Testing eleven moments of five fermion modes

The c are fermion operators, and n = c†c. Does any state have these means?
  (a) ⟨n₃⟩ = 0.48, ⟨n₄⟩ = 0.7, ⟨n₁n₄⟩ = 0.66, ⟨n₂n₃⟩ = 0.06, ⟨n₃n₅⟩ = 0.12, ⟨c†₁c₄⟩ = 0.06, ⟨c†₂c₃⟩ = 0.2, ⟨c†₃c₅⟩ = −0.26, ⟨n₃c†₂c₅⟩ = −0.06, ⟨c†₁c†₃c₄c₂⟩ = 0, ⟨c†₁c†₃c₅c₄⟩ = 0
  (b) ⟨n₃⟩ = 0.38, ⟨n₄⟩ = 0.68, ⟨n₁n₄⟩ = 0.26, ⟨n₂n₃⟩ = 0.14, ⟨n₃n₅⟩ = 0.04, ⟨c†₁c₄⟩ = −0.14, ⟨c†₂c₃⟩ = −0.04, ⟨c†₃c₅⟩ = −0.04, ⟨n₃c†₂c₅⟩ = 0.26, ⟨c†₁c†₃c₄c₂⟩ = −0.08, ⟨c†₁c†₃c₅c₄⟩ = −0.3
  (c) ⟨n₃⟩ = 0.5, ⟨n₄⟩ = 1, ⟨n₁n₄⟩ = 0.25, ⟨n₂n₃⟩ = 0.45, ⟨n₃n₅⟩ = 0.25, ⟨c†₁c₄⟩ = 0, ⟨c†₂c₃⟩ = 0.1, ⟨c†₃c₅⟩ = −0.15, ⟨n₃c†₂c₅⟩ = −0.1, ⟨c†₁c†₃c₄c₂⟩ = 0, ⟨c†₁c†₃c₅c₄⟩ = −0.1
  (d) ⟨n₃⟩ = 0.4, ⟨n₄⟩ = 0.68, ⟨n₁n₄⟩ = 0.36, ⟨n₂n₃⟩ = 0.04, ⟨n₃n₅⟩ = 0.16, ⟨c†₁c₄⟩ = 0.16, ⟨c†₂c₃⟩ = −0.28, ⟨c†₃c₅⟩ = −0.04, ⟨n₃c†₂c₅⟩ = −0.08, ⟨c†₁c†₃c₄c₂⟩ = 0.08, ⟨c†₁c†₃c₅c₄⟩ = 0

(a) For A = x₁ + x₂·c†₁c₄ + x₃·c†₂c₃ + x₄·c†₅c₃ with real x, every state has ⟨A†A⟩ = xᵀMx ≥ 0 (the G condition). Here Mᵢⱼ is the real part of ⟨Oᵢ†Oⱼ⟩, for the operators O in A. The given means are real, so the adjoint of each operator has the same mean:
  M₁₁ = 1; M₁₂ = ⟨c†₁c₄⟩; M₁₃ = ⟨c†₂c₃⟩; M₁₄ = ⟨c†₃c₅⟩
  M₂₂ = ⟨n₄⟩ − ⟨n₁n₄⟩; M₂₃ = −⟨c†₁c†₃c₄c₂⟩; M₂₄ = ⟨c†₁c†₃c₅c₄⟩
  M₃₃ = ⟨n₃⟩ − ⟨n₂n₃⟩; M₃₄ = −⟨n₃c†₂c₅⟩
  M₄₄ = ⟨n₃⟩ − ⟨n₃n₅⟩
With the given numbers, M = [[1, 0.06, 0.2, −0.26], [0.06, 0.04, 0, 0], [0.2, 0, 0.42, 0.06], [−0.26, 0, 0.06, 0.36]]. No principal 2 × 2 minor is negative. Completing squares,
  50xᵀMx = (1/2)(3x₁ + 2x₂)² + (1/18)(−13x₁ + 3x₃ + 18x₄)² + (1/738)(73x₁ + 123x₃)² + (2369/82)x₁².

No square has a negative coefficient, which proves nothing by itself. But the means are those of |11100⟩ + |11010⟩ + 3|11001⟩ + 4|10110⟩ + 2|10101⟩ + 4|10011⟩ + |01110⟩ + |01101⟩ − |00111⟩ (created in the order of the modes), of squared norm 50.

(b) With the given numbers, M = [[1, −0.14, −0.04, −0.04], [−0.14, 0.42, 0.08, −0.3], [−0.04, 0.08, 0.24, −0.26], [−0.04, −0.3, −0.26, 0.34]]. Completing squares,
  50xᵀMx = (1/12)(−2x₁ + 4x₂ + 12x₃ − 13x₄)² + (1/420)(−50x₁ − 128x₂ + 35x₄)² + (1/2142)(306x₁ − 151x₂)² − (45881/1530)x₂².

The squared forms are independent, so a negative coefficient makes xᵀMx negative for some x, and no state has these means. For example, A = c†₁c₄ + c†₂c₃ + 2c†₅c₃ demands 5⟨n₃⟩ + ⟨n₄⟩ − ⟨n₁n₄⟩ − ⟨n₂n₃⟩ − 4⟨n₃n₅⟩ − 4⟨n₃c†₂c₅⟩ − 2⟨c†₁c†₃c₄c₂⟩ + 4⟨c†₁c†₃c₅c₄⟩ ≥ 0, but 5·0.38 + 0.68 − 0.26 − 0.14 − 4·0.04 − 4·0.26 − 2·(−0.08) + 4·(−0.3) = −0.06.

(c) With the given numbers, M = [[1, 0, 0.1, −0.15], [0, 0.75, 0, −0.1], [0.1, 0, 0.05, 0.1], [−0.15, −0.1, 0.1, 0.25]]. Completing squares,
  20xᵀMx = (1/15)(15x₂ − 2x₄)² + (2x₁ + x₃ + 2x₄)² + (1/165)(−105x₁ + 11x₄)² − (559/11)x₁².

No state has these means: A = 1 − 4c†₂c₃ + 2c†₅c₃ demands 1 + 20⟨n₃⟩ − 8⟨c†₂c₃⟩ + 4⟨c†₃c₅⟩ − 16⟨n₂n₃⟩ − 4⟨n₃n₅⟩ + 16⟨n₃c†₂c₅⟩ ≥ 0, but 1 + 20·0.5 − 8·0.1 + 4·(−0.15) − 16·0.45 − 4·0.25 + 16·(−0.1) = −0.2.

(d) With the given numbers, M = [[1, 0.16, −0.28, −0.04], [0.16, 0.32, −0.08, 0], [−0.28, −0.08, 0.36, 0.08], [−0.04, 0, 0.08, 0.24]]. Completing squares,
  25xᵀMx = (1/2)(2x₁ + 4x₂ − x₃)² + (1/6)(−x₁ + 2x₃ + 6x₄)² + (1/282)(−34x₁ + 47x₃)² + (1761/94)x₁².

The means pass, and are those of |11000⟩ − |10100⟩ + 3|10010⟩ − |01100⟩ − 2|01010⟩ + |01001⟩ + 2|00110⟩ − 2|00101⟩, of squared norm 25.